Bounds on the charge gap of m-xylylene in the Hubbard model

The molecule is C₈H₈, with the SMILES [CH2]c1cccc([CH2])c1. Its eight carbons, numbered in that order, have one π orbital each, and the eight bonds are 1–2–…–7, 2–8 and 6–8. The Hamiltonian is H = −t Σ hᵢⱼ + U Σ nᵢ↑nᵢ↓, where hᵢⱼ = Σσ (c†ᵢσ cⱼσ + h.c.) hops along a bond. Here t = 1 and U = 3, so energies are in units of t.

E(N) is the lowest energy of this finite lattice model with N π electrons and any spin. We bound Δ = E(9) + E(7) − 2E(8), the model's ionization energy less its electron affinity.

Bounds are rounded outwards (lower ones down, upper ones up). Differences and percentages come from the printed numbers.

The Hückel levels are ±2.1753, ±1.4142, ±1.1260 and 0 (twice), so eight free electrons leave an open shell, with two in the two orbitals at 0. The graph is bipartite, so particle–hole symmetry gives E(9) = E(7) + 3.

energy | N = 7 | N = 8 | N = 9 | second difference
free electrons | −9.4310 | −9.4310 | −9.4310 | 0.0000
least interaction energy | 0 | 0 | 3 | 3
best determinant found (upper bounds) | −5.341 | −4.676 | −2.341 | 1.670
Lanczos vector (upper bounds) | −6.176 | −5.295 | −3.176 | 1.238

The Lanczos vectors have spins 1/2, 1 and 1/2. To prove Δ > 0, lower bounds on E(7) and E(9) must add up to more than 2×(−5.295) = −10.590. For each N we minimize ⟨H⟩ over moments for which ⟨A†B⟩ is a positive semidefinite matrix and ⟨A†(Σnᵢ − N)⟩ = 0, averaging over the symmetry (1↔7, 2↔6, 3↔5), and verify the dual solution in interval arithmetic. For N = 7 and 9 every multiplet has a member with total Sᶻ = ½, so that is fixed too. Rung 0 draws A and B from 1, cᵢσ, nᵢ, nᵢ↑nᵢ↓, cᵢ↑cᵢ↓ and the spins Sᵢ, and each later rung adds a family, all together with adjoints, spin-rotated images and i ↔ j.

rung | added | most moments | seconds | E(7) ≥ | E(8) ≥ | E(9) ≥ | Δ ≥ | Δ ≤
0 | – | 214 | 0.3 | −9.432 | −9.432 | −6.432 | −5.274 | 9.512
1 | nᵢ↓cᵢ↑ on the 8 atoms | 304 | 0.4 | −6.883 | −6.010 | −3.883 | −0.176 | 2.668
2 | Sᶻᵢcⱼ↑ + S⁻ᵢcⱼ↓ on the 8 bonds | 622 | 1.4 | −6.512 | −5.582 | −3.512 | 0.566 | 1.812
3 | Sᶻᵢcₖ↑ + S⁻ᵢcₖ↓ on the 10 pairs i, k two bonds apart | 1316 | 9.0 | −6.412 | −5.464 | −3.412 | 0.766 | 1.576
4 | c†c and cc on all 28 pairs (the D, Q and G conditions) | 2534 | 67 | −6.339 | −5.419 | −3.339 | 0.912 | 1.486
5 | nᵢcⱼ↑ on the 8 bonds | 3097 | 98 | −6.332 | −5.411 | −3.332 | 0.926 | 1.470
6 | c†ⱼ↓cᵢ↑cᵢ↓ on the 8 bonds | 3792 | 144 | −6.292 | −5.398 | −3.292 | 1.006 | 1.444

Rung 2 is the first to prove Δ > 0. By the last, eight electrons are favoured over both 7 and 9 for every chemical potential between −5.295 + 6.292 = 0.997 and −3.292 + 5.295 = 2.003. Rung 3 shows that the determinants' 1.670 is too high. The last brackets on the three energies are 0.116, 0.103 and 0.116 wide, which makes that on Δ 0.438 wide, or 35% of the trial states' |Δ|.

Rung 4 gives these bounds when it is told less about the sector.

rung 4 with | E(7) ≥ | E(8) ≥ | E(9) ≥ | Δ ≥ | Δ ≤
no condition on Sᶻ | −6.364 | −5.419 | −3.364 | 0.862 | 1.486
only ⟨Σnᵢ⟩ = N | −6.364 | −5.419 | −3.364 | 0.862 | 1.486

These are some of the last rung's uncertified moments, with the symmetry-averaged trial states' in brackets.

moment | N = 7 | N = 8 | N = 9
⟨n₁⟩ | 0.869 (0.868) | 1.000 (1.000) | 1.131 (1.132)
⟨n₂⟩ | 0.893 (0.908) | 1.000 (1.000) | 1.107 (1.092)
⟨n₃⟩ | 0.842 (0.804) | 1.000 (1.000) | 1.158 (1.196)
⟨n₄⟩ | 0.903 (0.904) | 1.000 (1.000) | 1.097 (1.096)
⟨n₈⟩ | 0.889 (0.935) | 1.000 (1.000) | 1.111 (1.065)
Σ⟨nᵢ↑nᵢ↓⟩ | 0.660 (0.735) | 0.949 (0.992) | 1.660 (1.735)

For other values of U rung 4 gives:

U | E(7) | E(8) | E(9) | Δ ≥ | trial Δ | Δ ≤
1 | [−8.104, −8.090] | [−7.809, −7.791] | [−7.104, −7.090] | 0.374 | 0.402 | 0.438
2 | [−7.083, −7.015] | [−6.481, −6.413] | [−5.083, −5.015] | 0.660 | 0.796 | 0.932
4 | [−5.791, −5.530] | [−4.581, −4.420] | [−1.791, −1.530] | 1.258 | 1.780 | 2.102
8 | [−4.565, −4.104] | [−2.674, −2.518] | [3.435, 3.896] | 3.906 | 4.828 | 5.140
16 | [−3.692, −3.163] | [−1.387, −1.310] | [12.308, 12.837] | 11.236 | 12.294 | 12.448